A conformal image of the disc, of degree 6

The region is the image of |z| < 1 under f = z + z²/2 + z³/3 + 3z⁴/16 + 3z⁵/20 + z⁶/8. Bound the lowest eigenvalue λ of the continuum −∇² with a hard wall.

Bounds are rounded outwards (lower ones down, upper ones up). Gaps and percentages come from the printed bounds.

Here f′ = 1 + z + z² + 3z³/4 + 3z⁴/4 + 3z⁵/4. As (1 − z)f′ = 1 − z³/4 − 3z⁶/4 has a positive real part, f is close-to-convex and so one-to-one (Kaplan). Pulled back to the disc, with z = r exp(iθ), the problem is −∇²ψ = λ|f′|²ψ. The area is π(1 + 1/2 + 1/3 + 9/64 + 9/80 + 3/32) ≤ 2.18021π, so with j = 2.4048255…, Faber–Krahn gives λ ≥ j²/2.18021 ≥ 2.652. The trial state 1 − r² gives λ ≤ 1/(1/6 + 1/24 + 1/60 + 3/640 + 3/1120 + 3/1792) ≤ 4.273. The torsion function solves −∇²w₁ = |f′|² term by term:

source | term of w₁ | ∫source×w₁/π
1 | (1 − r²)/4 | 363/1792
r² | (1 − r⁴)/16 | 0.072028
r⁴ | (1 − r⁶)/36 | 0.037510
9r⁶/16 | 9(1 − r⁸)/1024 | 0.013022
9r⁸/16 | 9(1 − r¹⁰)/1600 | 0.008864
9r¹⁰/16 | (1 − r¹²)/256 | 0.006434
2r × cos θ | (r − r³)/4 × cos θ | 179/2240
2r³ × cos θ | (r − r⁵)/12 × cos θ | 0.041784
3r⁵/2 × cos θ | (r − r⁷)/32 × cos θ | 0.019389
9r⁷/8 × cos θ | 9(r − r⁹)/640 × cos θ | 0.009915
9r⁹/8 × cos θ | 3(r − r¹¹)/320 × cos θ | 0.007205
2r² × cos 2θ | (r² − r⁴)/6 × cos 2θ | 107/4032
3r⁴/2 × cos 2θ | 3(r² − r⁶)/64 × cos 2θ | 0.012287
3r⁶/2 × cos 2θ | (r² − r⁸)/40 × cos 2θ | 0.008363
9r⁸/8 × cos 2θ | 3(r² − r¹⁰)/256 × cos 2θ | 0.004551
3r³/2 × cos 3θ | 3(r³ − r⁵)/32 × cos 3θ | 27/3584
3r⁵/2 × cos 3θ | 3(r³ − r⁷)/80 × cos 3θ | 0.005123
3r⁷/2 × cos 3θ | (r³ − r⁹)/48 × cos 3θ | 0.003714
3r⁴/2 × cos 4θ | 3(r⁴ − r⁶)/40 × cos 4θ | 9/2800
3r⁶/2 × cos 4θ | (r⁴ − r⁸)/32 × cos 4θ | 0.002316
3r⁵/2 × cos 5θ | (r⁵ − r⁷)/16 × cos 5θ | 1/896

The last column adds up to m₁ ≤ 0.57339. The disc with the same torsional rigidity πm₁ has a lower level (Kohler-Jobin), so λ ≥ j²/√(8m₁) ≥ 2.7002. Iterate −∇²wₙ₊₁ = |f′|²wₙ exactly, with mₙ = ∫|f′|²wₙ/π and m₀ = area/π. Then wₙ has the energy m₂ₙ₋₁/m₂ₙ, an upper bound, and the variance m₂ₙ₋₂/m₂ₙ − (m₂ₙ₋₁/m₂ₙ)². From below, Payne–Rayner's (∫ψ)² ≥ (4π/λ)∫ψ² gives λ²ⁿ⁺¹ ≥ 4/m₂ₙ, and Temple can use λ₂ ≥ 5.3, twice Faber–Krahn's bound (Krahn–Szegő).

n | m₂ₙ₋₁ | m₂ₙ | variance | Payne–Rayner | Temple | upper | Temple's gap/upper | time so far
1 | 0.5733855 | 0.2032776 | 2.77 | 2.6997 | 1.703 | 2.821 | 40% | 3 ms
2 | 0.07441514 | 0.02738374 | 0.039 | 2.7096 | 2.702 | 2.718 | 0.59% | 20 ms
3 | 0.01008634 | 0.003715794 | 0.0013 | 2.7110 | 2.71394 | 2.714451 | 0.019% | 70 ms

The best mixtures of the first two, three and four iterates put λ in [2.7076, 2.7149], [2.714318, 2.714338] and [2.714336, 2.714337]. Against the last upper bound, Faber–Krahn is 2.3% too low, and Kohler-Jobin 0.52%.